Barta's rule for the Hubbard model on a triangle

The bonds ⟨ij⟩ are 1–2, 1–3, 2–3. N electrons hop with amplitude −t, and a doubly occupied site costs U. Does Barta's rule, that E₀ ≥ min Hψ/ψ for positive ψ, apply to the lowest level E₀ of the sector named? Enclose that level.
  (a) N = 3; t = 1; U = 6; Sᶻ = 1/2; even under the site swap (1 2)
  (b) N = 3; t = 1; U = 1; Sᶻ = 1/2; even under the site swap (1 2)
  (c) N = 3; t = −1; U = −2; Sᶻ = 1/2; even under the site swap (1 2)
  (d) N = 3; t = 3; U = −2; Sᶻ = 1/2; even under the site swap (1 2)

Bounds are rounded outwards (lower ones down, upper ones up). Percentages come from the rounded numbers as printed.

(a) Label an empty site 0 and a full one 2, and order the creation operators by site, ↑ before ↓. A symmetry relabels them, and reordering gives a sign. The amplitudes (with their weights) are ψ₁ on 2↑0 (2), ψ₂ on 20↑ (2), ψ₃ on ↑↓↑ (2), ψ₄ on ↑02 (2). Configurations unrelated to these vanish in this sector. The weight w counts the configurations that share an amplitude, up to a sign. H is symmetric for the squared norm Σ wψ², and ⟨H⟩ = Σ wψ(Hψ)/Σ wψ². Now
  (Hψ)₁ = 7ψ₁ − ψ₂ + ψ₃
  (Hψ)₂ = −ψ₁ + 6ψ₂ − 2ψ₃ + ψ₄
  (Hψ)₃ = ψ₁ − 2ψ₂ + ψ₄
  (Hψ)₄ = ψ₂ + ψ₃ + 5ψ₄
The rule needs every off-diagonal element of H to be negative or zero. Around ψ₂ → ψ₁ → ψ₃ → ψ₂ the elements are −1, 1, −2. An odd number are positive, and changing the signs of amplitudes keeps the elements' product. So they cannot all be made negative, and the rule does not apply.

For an upper bound, ψ = (−1, 3, 10, −2) has Hψ = (0, −3, −9, 3) and ⟨H⟩ = (−18 − 180 − 12)/(2 + 18 + 200 + 8) = −35/38 ≤ −0.9210. Yet (3, 1, 1, 3) goes to (21, 4, 4, 17), from which the rule would give the false E₀ ≥ 4.

Making every off-diagonal element negative can only lower E₀, as replacing ψ by |ψ| shows, and then the rule holds. That matrix maps (2, 4, 11, 3) to (−1, −3, −13, 0), so E₀ ≥ −13/11 ≥ −1.1819. Completing squares keeps the signs:
  ⟨ψ|H + 1|ψ⟩ = (1/3)(ψ₂ + ψ₃ + 6ψ₄)² + (1/15)(6ψ₁ − 13ψ₂ + 5ψ₃)² + (4/15)(4ψ₁ + 3ψ₂)² + (28/3)ψ₁² ≥ 0,
so E₀ ≥ −1.

Hence −1 ≤ E₀ ≤ −0.9210, a gap of 8.6% of the trial energy's depth below the best unsymmetrized configuration (at 0). Numerically (uncertified) E₀ ≈ −0.9243, so the lower bound has 96% of the slack.

(b) Now
  (Hψ)₁ = 2ψ₁ − ψ₂ + ψ₃
  (Hψ)₂ = −ψ₁ + ψ₂ − 2ψ₃ + ψ₄
  (Hψ)₃ = ψ₁ − 2ψ₂ + ψ₄
  (Hψ)₄ = ψ₂ + ψ₃
Around ψ₂ → ψ₁ → ψ₃ → ψ₂ the elements are −1, 1, −2, so again the rule does not apply.

For an upper bound, ψ = (0, 4, 5, −4) has Hψ = (1, −10, −12, 9) and ⟨H⟩ = (−80 − 120 − 72)/(32 + 50 + 32) = −136/57 ≤ −2.3859. Yet (1, 1, 1, 3) goes to (2, 1, 2, 2), from which the rule would give the false E₀ ≥ 2/3.

With its off-diagonal elements made negative, H maps (5, 10, 12, 8) to (−12, −27, −33, −22), so E₀ ≥ −11/4 = −2.75. Better,
  ⟨ψ|H + 5/2|ψ⟩ = (1/5)(2ψ₂ + 2ψ₃ + 5ψ₄)² + (1/9)(9ψ₁ − 2ψ₂ + 2ψ₃)² + (7/1665)(37ψ₂ − 28ψ₃)² + (17/37)ψ₃² ≥ 0,
so E₀ ≥ −5/2.

Hence −2.5 ≤ E₀ ≤ −2.3859, a gap of 4.8% of the trial energy's depth below the best unsymmetrized configuration (at 0). Numerically E₀ ≈ −2.3923, so the lower bound has 94% of the slack.

(c) Now
  (Hψ)₁ = −3ψ₁ + ψ₂ − ψ₃
  (Hψ)₂ = ψ₁ − 2ψ₂ + 2ψ₃ − ψ₄
  (Hψ)₃ = −ψ₁ + 2ψ₂ − ψ₄
  (Hψ)₄ = −ψ₂ − ψ₃ − ψ₄
Around ψ₃ → ψ₂ → ψ₄ → ψ₃ the elements are 2, −1, −1, so again the rule does not apply.

For an upper bound, ψ = (10, −9, 6, −1) has Hψ = (−45, 41, −27, 4) and ⟨H⟩ = (−900 − 738 − 324 − 8)/(200 + 162 + 72 + 2) = −985/218 ≤ −4.5183. Yet (1, 2, 1, 3) goes to (−2, −4, 0, −6), from which the rule would give the false E₀ ≥ −2.

With its off-diagonal elements made negative, H maps (9, 10, 7, 5) to (−44, −48, −34, −22), so E₀ ≥ −44/9 ≥ −4.8889. Better,
  ⟨ψ|H + 23/5|ψ⟩ = (1/20)(8ψ₁ + 5ψ₂ − 5ψ₃)² + (1/45)(−5ψ₂ − 5ψ₃ + 18ψ₄)² + (13/8460)(47ψ₂ + 65ψ₃)² + (212/235)ψ₃² ≥ 0,
so E₀ ≥ −23/5.

Hence −4.6 ≤ E₀ ≤ −4.5183, a gap of 3.2% of the trial energy's depth below the best unsymmetrized configuration (at −2). Numerically E₀ ≈ −4.5188, so the lower bound has over 99% of the slack.

(d) Now
  (Hψ)₁ = ψ₁ − 3ψ₂ + 3ψ₃
  (Hψ)₂ = −3ψ₁ − 2ψ₂ − 6ψ₃ + 3ψ₄
  (Hψ)₃ = 3ψ₁ − 6ψ₂ + 3ψ₄
  (Hψ)₄ = 3ψ₂ + 3ψ₃ − 5ψ₄
Around ψ₂ → ψ₁ → ψ₃ → ψ₂ the elements are −3, 3, −6, so again the rule does not apply.

For an upper bound, ψ = (0, −6, −5, 6) has Hψ = (3, 60, 54, −63) and ⟨H⟩ = (−720 − 540 − 756)/(72 + 50 + 72) = −1008/97 ≤ −10.3917. Yet (1, 2, 1, 3) goes to (−2, −4, 0, −6), from which the rule would give the false E₀ ≥ −2.

With its off-diagonal elements made negative, H maps (4, 8, 7, 7) to (−41, −91, −81, −80), so E₀ ≥ −81/7 ≥ −11.5715. Better,
  ⟨ψ|H + 11|ψ⟩ = 3(ψ₂ + ψ₃ + 2ψ₄)² + (3/2)(4ψ₁ − ψ₂ + ψ₃)² + (27/2)(ψ₂ − ψ₃)² + 4ψ₃² ≥ 0,
so E₀ ≥ −11.

Hence −11 ≤ E₀ ≤ −10.3917, a gap of 7.2% of the trial energy's depth below the best unsymmetrized configuration (at −2). Numerically E₀ ≈ −10.4035, so the lower bound has 98% of the slack.